Density-matrix conditions for a 10-site piece of the triangular lattice in the Hubbard model

The sites, with one orbital each, lie on a triangular grid:

 1   2       3
   4   5   6   7   8
     9          10

The 14 nearest-neighbour bonds are 1–2, 4–5–6–7–8, 1–4, 2–4, 2–5, 3–6, 3–7, 4–9, 5–9, 7–10 and 8–10. The Hamiltonian is H = −t Σ hᵢⱼ + U Σ nᵢ↑nᵢ↓, where hᵢⱼ = Σσ (c†ᵢσ cⱼσ + h.c.) hops along a bond. Here t = 1 and U = 8, so energies are in units of t.

We bound E₀, the lowest energy of this finite lattice model with 11 electrons and any spin, by minimizing ⟨H⟩ under conditions that every two-electron density matrix obeys. The dual solutions are verified in interval arithmetic.

Bounds are rounded outwards (lower ones down, upper ones up). Gaps, gains and their percentages come from the printed numbers.

The one-electron levels are −3.077, −2.522, −1.123, −0.579, 0.311, 1 (twice), 1.474, 1.503 and 2.012, so 11 free electrons leave an open shell, with one in the two orbitals at 1. The best determinant found, with Sᶻ = 3/2, gives E₀ ≤ 3.740 and a Lanczos vector of spin 1/2 over 52,920 determinants gives E₀ ≤ 2.609, a correlation energy of 1.131.

Averaged over spin rotations and the symmetry (8↔10), the one- and two-electron density matrices have 1883 distinct entries, which fix ⟨H⟩ and are tied by ⟨Σnᵢ⟩ = 11 and ⟨c†c(Σnᵢ − 11)⟩ = 0. Condition D asks for ⟨A†A⟩ ≥ 0 for every combination A of products cc, which gives blocks of 55 singlet and 45 triplet pairs. Alone, it lets all 55 electron pairs take the ground state of two electrons with the one-body terms divided by 10. That energy is at least −0.5633 for a singlet and −0.5599 for a triplet, so E₀ ≥ 55×(−0.5633) = −30.9815. This puts 7.76 electrons in one orbital.

Q does the same for c†c†, and G for c†c less a constant, with 100 charge and 100 spin operators. T1 and T2 ask for ⟨A†A + AA†⟩ ≥ 0 with A made of ccc or of c†cc, in which three-electron terms cancel. Here their terms lie on at most two sites or on one of the 19 connected triples. Symmetry splits the blocks further.

conditions | largest block | seconds | E₀ ≥ | gap/correlation energy
DQ | 46 | 2.0 | −1.410 | 355%
DG | 82 | 4.3 | −0.174 | 246%
DQG | 82 | 3.6 | 1.086 | 135%
DQG + T1 | 106 | 5.4 | 1.548 | 94%
DQG + T2 terms within a bond | 84 | 5.6 | 1.368 | 110%
DQG + T2 terms on any two sites | 228 | 7.9 | 1.661 | 84%
DQG + T1 + T2 | 327 | 16 | 2.016 | 52%

The optima found violate the missing conditions by these lowest eigenvalues, for A with a unit vector of coefficients over distinct products of spin orbitals.

optimum | Q (singlet, triplet) | G (charge, spin) | T1 (spin ½, 3/2) | T2 (spin ½, 3/2)
D | −4.4, −4.4 | −22, −35 | −3.9, −2.5 | −19, −19
DQ | imposed | −0.64, −0.74 | −0.16, −0.088 | −0.77, −0.74
DG | −0.15, −0.044 | imposed | −0.13, −0.032 | −0.20, −0.12
DQG | imposed | imposed | −0.10, −0.019 | −0.13, −0.088
DQG + T1 | imposed | imposed | imposed | −0.052, −0.068

A most violated T2 operator at the DQG optimum has 1%, 72% and 27% of its weight on one, two and three sites. Of the 0.930 that T1 and T2 gain together, T1 alone brings 50% and T2 within bonds 30%. Taking one block out of DQG lowers its unrounded bound by 1.170 for Q's singlets, 0.430 for G's spin block, 0.175 for D's singlets, 0.081 for G's charge block and 0.031 for Q's triplets, and by under 0.001 for D's triplets. Some of the uncertified optimal moments compare with the symmetry-averaged trial state's as follows.

moment | DQ | DQG | all five | trial state
⟨n₁⟩ | 1.095 | 1.093 | 1.095 | 1.073
⟨n₂⟩ | 1.114 | 1.106 | 1.113 | 1.116
⟨n₃⟩ | 1.096 | 1.088 | 1.091 | 1.103
⟨n₄⟩ | 1.098 | 1.104 | 1.098 | 1.085
⟨n₅⟩ | 1.138 | 1.128 | 1.142 | 1.168
⟨n₁↑n₁↓⟩ | 0.103 | 0.109 | 0.118 | 0.104
⟨n₂↑n₂↓⟩ | 0.123 | 0.121 | 0.136 | 0.141
⟨n₃↑n₃↓⟩ | 0.104 | 0.101 | 0.110 | 0.123
⟨n₄↑n₄↓⟩ | 0.114 | 0.129 | 0.135 | 0.127
⟨n₅↑n₅↓⟩ | 0.149 | 0.154 | 0.179 | 0.204
⟨h₁₂⟩ | 0.862 | 0.629 | 0.596 | 0.668
⟨h₁₄⟩ | 0.854 | 0.677 | 0.654 | 0.626
⟨h₂₄⟩ | 0.345 | 0.410 | 0.393 | 0.249
⟨h₂₅⟩ | 0.798 | 0.625 | 0.614 | 0.617
⟨h₃₆⟩ | 0.712 | 0.587 | 0.570 | 0.705
⟨S₁·S₂⟩ | −0.577 | −0.193 | −0.202 | −0.293
⟨S₁·S₄⟩ | −0.560 | −0.249 | −0.245 | −0.261
⟨S₂·S₄⟩ | −0.024 | 0.0002 | 0.000 | 0.123
⟨S₂·S₅⟩ | −0.411 | −0.159 | −0.161 | −0.149
natural occupation 5 | 1.713 | 1.320 | 1.304 | 1.400
natural occupation 6 | 0.650 | 0.793 | 0.839 | 1.000
natural occupation 7 | 0.487 | 0.729 | 0.738 | 0.602

As U varies, the first three rungs give these lower bounds.

U | best determinant | trial spin | E₀ ≤ | DQ | DG | DQG | last gap/correlation energy
−4 | −26.545 | 1/2 | −27.802 | −149.327 | −29.393 | −29.040 | 98%
1 | −10.009 | 1/2 | −10.144 | −10.615 | −10.288 | −10.205 | 45%
2 | −7.094 | 1/2 | −7.623 | −8.871 | −8.090 | −7.871 | 47%
4 | −2.178 | 1/2 | −3.444 | −6.081 | −4.736 | −4.236 | 63%
8 | 3.740 | 1/2 | 2.609 | −1.410 | −0.174 | 1.086 | 135%
16 | 12.435 | 1/2 | 11.864 | 7.069 | 6.131 | 9.884 | 347%